Entropy of the hard-core lattice gas on the stacked Lieb lattice

The infinite stacked Lieb lattice has sites A, B and C in each cell (x,y,z). The bonds are A–A(0,0,1), A–B, A–B(−1,0,0), A–C, A–C(0,−1,0), B–B(0,0,1), C–C(0,0,1) and their translates, where a bare letter means cell 0. Each site holds n = 0 or 1 particles. The Boltzmann weight has a factor (1 − nᵢnⱼ) for each bond. Z sums these weights on a box of N sites with free boundaries. Bound p = lim (ln Z)/N, the entropy per site.

Bounds are rounded outwards (lower ones down, upper ones up), and the gaps between them come from the printed numbers.

Label sublattices by z mod 2, and give the states 0, 1 independent probabilities (1/2, 1/2) on A₀, B₁ and C₁; (1, 0) on A₁, B₀ and C₀, which breaks no exclusion. No state has an entropy above p, so p ≥ 0.3465.

Order the sites by z, then y, then x, then letter, and write the weight as a product of one factor W per site, which depends on that site and on a few earlier ones, its shield. Summing over the last site turns its W into a number R(shield), and so on backwards, so each site multiplies Z by between min R and max R. Moving a positive factor from some sites in one W to their translates in another leaves p unchanged, and can make R more even. Each site is numbered 0, and its shield 1, 2, … is the first k of its list, but always includes those before the semicolon, with which it interacts.
A: B(−1,0,0), C(0,−1,0), A(0,0,−1); C(0,0,−1), B(0,0,−1), C(1,−1,0), A(0,1,−1), A(1,0,−1), A(−1,0,0), A(0,−1,0), B(0,1,−1), C(1,0,−1)
B: A, B(0,0,−1); C(1,−1,0), A(1,0,−1), C(1,0,−1), B(1,0,−1), C(2,−1,0), A(1,1,−1), A(2,0,−1), C(0,−1,0), B(−1,0,0), A(1,−1,0)
C: A, C(0,0,−1); A(0,1,−1), B(0,1,−1), C(0,1,−1), B(−1,1,−1), C(−1,0,0), A(1,1,−1), A(0,2,−1), B, A(−1,1,−1), B(−1,0,0)
States that break an exclusion within the shield cannot occur, and are left out.

With nothing moved, only the sites that interact with site 0 matter.
A: W = (1 − n₀n₁)(1 − n₀n₂)(1 − n₀n₃), so R(000) = 2, and otherwise R = 1.
B: W = (1 − n₀n₁)(1 − n₀n₂), so R(00) = 2, R(01) = R(10) = R(11) = 1.
C: W = (1 − n₀n₁)(1 − n₀n₂), so R(00) = 2, R(01) = R(10) = R(11) = 1.
Hence 1 × 1 × 1 ≤ e^(3p) ≤ 2 × 2 × 2, and 0.000 ≤ p ≤ 0.694.

At k = 2, move factors from 3 of A to 0 of A; 1 of A to 0 of B; 2 of A to 0 of C; 1 of B to 0 of A; 2 of B to 0 of B; 1 of C to 0 of A and 2 of C to 0 of C.
A: W = (1 − n₀n₁)(1 − n₀n₂)(1 − n₀n₃) · (6/7)^(n₀ − n₁ − n₂ − n₃) · (7/9)^(2n₀), so R(000) = 1 + 14/27 = 41/27, R(001) = R(010) = R(100) = 7/6, R(011) = R(101) = R(110) = 49/36, R(111) = 343/216.
B: W = (1 − n₀n₁)(1 − n₀n₂) · (6/7)^n₀ · (9/7)^(−n₀ + n₁ + n₂), so R(00) = 1 + 2/3 = 5/3, R(01) = R(10) = 9/7, R(11) = 81/49.
C: W = (1 − n₀n₁)(1 − n₀n₂) · (6/7)^n₀ · (9/7)^(−n₀ + n₁ + n₂), so R(00) = 1 + 2/3 = 5/3, R(01) = R(10) = 9/7, R(11) = 81/49.
Hence 7/6 × 9/7 × 9/7 ≤ e^(3p) ≤ 343/216 × 5/3 × 5/3, and 0.218 ≤ p ≤ 0.495.

At k = 5, move factors from 3 of A to 0 of A; 1 of B to 0 of A; 2 of B to 0 of B; 1 of C to 0 of A; 2 of C to 0 of C; 1,2 of B to 0,5 of A and 1,2 of C to 0,4 of A.
A: With the exclusion already obeyed on 3–4 and 3–5, W = (1 − n₀n₁)(1 − n₀n₂)(1 − n₀n₃) · (5/8)^(3n₀ − n₀n₄ − n₀n₅ − n₃), so R(00000) = 1 + 125/512 = 637/512, R(00001) = R(00010) = 1 + 25/64 = 89/64, R(00011) = 1 + 5/8 = 13/8, R(00100) = R(01100) = R(10100) = R(11100) = 8/5, and otherwise R = 1.
B: With the exclusion already obeyed on 2–4 and 4–5, W = (1 − n₀n₁)(1 − n₀n₂) · (8/5)^(−n₀ + n₁ − n₁n₂ + n₂), so R(00000) = R(00001) = R(00010) = R(00100) = R(00101) = R(00110) = 1 + 5/8 = 13/8, and otherwise R = 8/5.
C: With the exclusion already obeyed on 2–3, 3–4 and 3–5, W = (1 − n₀n₁)(1 − n₀n₂) · (8/5)^(−n₀ + n₁ − n₁n₂ + n₂), so R(00000) = R(00001) = R(00010) = R(00011) = R(00100) = 1 + 5/8 = 13/8, and otherwise R = 8/5.
Hence 1 × 8/5 × 8/5 ≤ e^(3p) ≤ 13/8 × 13/8 × 13/8, and 0.313 ≤ p ≤ 0.486.

Next, arbitrary moved factors are optimized for each side separately, the lower one by a local search. The upper bound is then the Markov entropy decomposition, which replaces the entropy per site by that of a site given its shield. Gaps are relative to Δ ≈ 0.394, the midpoint of the best bounds.
k | shield states | p ≥ | p ≤ | gap/Δ | time
2 | 16 | 0.366 | 0.482 | 29% | 0.09 s
3 | 22 | 0.366 | 0.453 | 22% | 0.07 s
4 | 34 | 0.366 | 0.419 | 13% | 0.08 s
5 | 58 | 0.371 | 0.409 | 9.6% | 0.1 s
6 | 110 | 0.382 | 0.407 | 6.3% | 0.1 s
8 | 320 | 0.386 | 0.407 | 5.3% | 0.3 s
10 | 738 | 0.386 | 0.402 | 4.1% | 0.6 s
12 | 1,892 | 0.387 | 0.400 | 3.3% | 2 s

The Bethe approximation, 0.3879, is not excluded by the bounds. At k = 8, the upper bound is 0.694 with nothing moved, 0.482 with one-site factors, 0.412 with pairs and 0.407 with triples, as with all factors.

The local distribution that attains the k = 12 upper bound has, uncertified, ⟨nᵢ⟩ = 0.227, against 0.250 in the product state. With an added weight w^(nᵢ) for each site, the bounds on p are these.
w | product state ≥ | k = 8 ≥ | k = 8 ≤
4/5 | 0.293 | 0.341 | 0.357
7/8 | 0.314 | 0.359 | 0.377
10/11 | 0.323 | 0.366 | 0.385
1 | 0.346 | 0.386 | 0.407
11/10 | 0.370 | 0.405 | 0.430
8/7 | 0.380 | 0.414 | 0.440
5/4 | 0.405 | 0.433 | 0.462